The magnetization curve of the spin-1 Heisenberg sawtooth chain

Each cell n ∈ ℤ has spins aₙ and bₙ of length 1 (ħ = 1), and

H = H₀ − h Sᶻ_total, with H₀ = Σₙ [aₙ·bₙ + bₙ·aₙ₊₁ + aₙ·aₙ₊₁].

Bound M, the ground state's Sᶻ per cell, for h ≥ 0.

Bounds on energies, M and h are rounded outwards (lower ones down, upper ones up). Widths come from the printed bounds.

Let e(h) be the ground-state energy per cell. At h = 3.5, the translates of

K = 0.5 a₁·b₁ + 0.5 a₂·b₂ + 0.5 b₁·a₂ + 0.5 b₂·a₃ + 0.5 a₁·a₂ + 0.5 a₂·a₃ − 0.8 aᶻ₁ − 1.9 aᶻ₂ − 0.8 aᶻ₃ − 1.75 bᶻ₁ − 1.75 bᶻ₂

add up to H. The lowest sectors of K begin at −5.3023 for total Sᶻ = 1 (45 states), −5.300 for 2 (30), −5.226 for 3 (15) and −4.871 for 4 (5). So e(3.5) ≥ −5.303.

Below, L ≤ e comes in the same way from clusters of up to seven spins, with optimized weights. These are separate certificates, which are not printed, and L(3.5) = −5.186 improves on the bound from K. A matrix-product state with ⟨H₀⟩ ≤ ε and magnetization m (both rounded safely) gives e ≤ U = ε − hm, rounded up. Reversing all spins shows that M ≥ 0 for h > 0. A ground state at h is a trial state at h′, so (h′ − h)M ≤ U(h) − L(h′), and the best h′ on each side gives the last column. A cluster certificate proves M = 2 for h > 6.001.

h | ε | m | U | L | proved M
0 | −2.3395 | 0 | −2.3395 | −2.402 | within ±0.42
0.5 | −2.2167 | 0.471 | −2.4522 | −2.549 | 0.10 to 0.68
1 | −2.118 | 0.5968 | −2.7148 | −2.79 | 0.33 to 0.88
1.5 | −1.8625 | 0.8008 | −3.0637 | −3.15 | 0.54 to 1.04
2 | −1.5346 | 1 | −3.5346 | −3.612 | 0.76 to 1.08
2.5 | −1.5346 | 1 | −4.0346 | −4.106 | 0.88 to 1.16
3 | −1.5346 | 1 | −4.5346 | −4.614 | 0.92 to 1.28
3.5 | −0.8314 | 1.2219 | −5.108 | −5.186 | 1.00 to 1.41
4 | −0.3364 | 1.3538 | −5.7516 | −5.812 | 1.13 to 1.53
4.5 | 0.2489 | 1.4915 | −6.4628 | −6.523 | 1.30 to 1.64
5 | 0.8689 | 1.6222 | −7.2421 | −7.279 | 1.43 to 1.76
5.5 | 1.5215 | 1.7464 | −8.0837 | −8.12501 | 1.60 to 1.84
6 | 3.00001 | 2 | −8.99999 | −9.00001 | 1.74 to 2
6.5 | 3 | 2 | −10 | −10 | 2

The trial states stay at m ≈ 1 (1/2 of saturation) from h = 2 to 3, but with U − L up to 0.0794 there, M is held only loosely. The trial state at h = 2 has, averaged over n, ⟨aᶻₙ⟩ = 0.055, ⟨bᶻₙ⟩ = 0.945, ⟨aₙ·bₙ⟩ = −0.137, ⟨bₙ·aₙ₊₁⟩ = −0.137 and ⟨aₙ·aₙ₊₁⟩ = −1.260.

At h = 2.5, the rows 1.5 and 3.5 give (−3.15 + 4.0346)/1 ≤ M ≤ (−4.0346 + 5.186)/1. That interval depends on the cluster (a run of sites in the order a₁, b₁, a₂, …) as follows. The row a₁…a₃ beats the −5.303 of K on the same cluster, because K has simple weights in place of the optimal ones.

best of up to three clusters of each length, by the sum of both L | L(1.5) | L(3.5) | M(2.5) | width, as a part of saturation | time
a₁b₁a₂ | −3.50001 | −5.50001 | 0.53 to 1.47 | 47% | 0.03 s
a₁…b₂ | −3.50001 | −5.50001 | 0.53 to 1.47 | 47% | 0.04 s
a₁…a₃ | −3.205 | −5.23901 | 0.82 to 1.21 | 20% | 0.1 s
a₁…b₃ | −3.205 | −5.23901 | 0.82 to 1.21 | 20% | 0.3 s
first table (up to 7 spins) | −3.15 | −5.186 | 0.88 to 1.16 | 14% | 0.8 s

The rounded table can't prove an exactly flat plateau, but it limits how wide one can be. A state of magnetization M has ⟨H₀⟩ ≥ L + hM for every row of the first table. To be a ground state it must lie at or below every trial energy, which is possible only between the fields listed here for chosen values of M.

M | ⟨H₀⟩ ≥ | lowest h | highest h
0 | −2.402 | 0 | (−2.2167 + 2.402)/0.471 ≤ 0.40
1 | −1.606 | (−1.606 + 1.8625)/(1 − 0.8008) ≥ 1.28 | (−0.8314 + 1.606)/(1.2219 − 1) ≤ 3.50